Ground state of 17 particles with the Coulomb repulsion 1/r in a hard-walled disc

17 identical classical particles are confined to the disc ρ ≤ 1 in 2 dimensions. Each of the 136 pairs adds v = 1/r, with r the straight-line distance. Enclose the lowest energy E₀ over all configurations.

Bounds, including the cost of any other n, are rounded outwards (lower ones down, upper ones up). Gaps come from the printed bounds.

The tangent in r² at r = 1.46 gives v ≥ 1.0273 − 0.16067r² (rounded outwards). All points lie in a ball of squared radius 1, so Σ_pairs r² ≤ 289, and E₀ ≥ 93.2. A regular 17-gon at ρ = 1 has the distances 0.367, 0.722, 1.053, 1.347, 1.596, 1.79, 1.924, 1.991. Unrounded, they give v = 2.7211, 1.3841, 0.94979, 0.74217, 0.62655, 0.55856, 0.51984, 0.50214, so E₀ ≤ 136.08.

The best of 600 numerical descents (one mirror line), with its particles grouped by ρ, and with distances and energies from the unrounded positions:
particles | ρ | azimuths φ (°) | nearest r | Σv within
2 | 0.313 | 149 329 | 0.625 | 1.5991
15 | 1 | 0 24 48 71 95 119 143 168 192 216 239 263 287 311 336 | 0.41 to 0.42 | 101.4631
Pairs between rows add 30.7543. The total, verified and rounded up, gives E₀ ≤ 133.817.

Let K(x, x′) = Σ_m K_m(ρ, ρ′) cos m(φ − φ′). If each K_m is a positive semidefinite form in a few functions of ρ, then Σ_ij K, with i = j included, is a sum of squares. Subtracting it and sharing the one-body terms among the pairs gives E₀ ≥ 136 min [v − 2K(x, x′) + W(x) + W(x′)] with W = −K(x, x)/16. With functions adapted to the trial configuration above, a semidefinite program picks K at sampled positions, and the minimum is then bounded rigorously on small cells that cover all positions. Its dual, the relaxed optimum, is a pair distribution that no configuration need have. The table gives its (uncertified) particle count and mean ρ in zones cut midway between the rows above. Gaps are relative to 17a|v′(a)| = 41.2, with a = 0.413 the median nearest distance.
functions for m = 0, 1, … | relaxed optimum | lower bound | gap | seconds
3 2 1 1 | 0.01 at 0.34, 16.99 at 1 | 115.8 | 44% | 6.8
4 2 2 1 1 1 1 | 1.02 at 0.13, 15.98 at 1 | 128.79 | 12% | 5.3
5 4 3 3 2 2 1 1 1 1 | 1 at ≈0, 16 at 1 | 132.74 | 2.6% | 7.0
7 5 5 4 4 3 3 3 2 2 2 1 1 1 1 | 2 at 0.31, 15 at 1 | 133.802 | 0.036% | 11
9 7 7 7 6 6 5 5 4 4 3 3 3 2 2 2 1 1 1 1 1 | 2 at 0.31, 15 at 1 | 133.802 | 0.036% | 12

A harmonic costs nothing on a thin ring where its own sum vanishes. On the trial's largest row, the unrounded angles give Σ_ij cos m(φ − φ′) = 0, 0.02, 0, 0.0003, 6×10⁻⁹, 6×10⁻⁶, 5×10⁻⁷, 2×10⁻⁷, 5×10⁻⁵, 7×10⁻⁹, 0.01, 1×10⁻⁹, 0.86, 8×10⁻⁹ for m = 1 to 14. Of the best kernel's gap of 0.015 (with shares from unrounded values), 17% is the trial's Σ_ij K, led by m = 2 (9%) and m = 13 (7%). Passing from sampled positions to whole cells loses 70%, and the rest is pairs above the minimum.

The number n of particles with ρ < 0.65625 is 2 in the trial and 2 in the best kernel's relaxed optimum. Once n is fixed, pairs with two, one or no particles there can have separate minima. For n = 2 a new kernel gives 1 × 0.797693 + 30 × 0.999367 + 105 × 0.981191 ≥ 133.803. One more kernel is made for n = 0 to 1 together and one for n = 3 to 17 together (28 s in all), and each n takes the best bound from any kernel, the earlier ones included:
n | E, at least
0 | 135.739
1 | 134.050
2 | 133.803
3 | 134.370
4 | 135.256
5 to 17 | 136.146
Every ground state thus has n = 2, and any other n costs at least 0.23 more. In all, 133.803 ≤ E₀ ≤ 133.817, a gap of 0.034% against the tangent's 99%.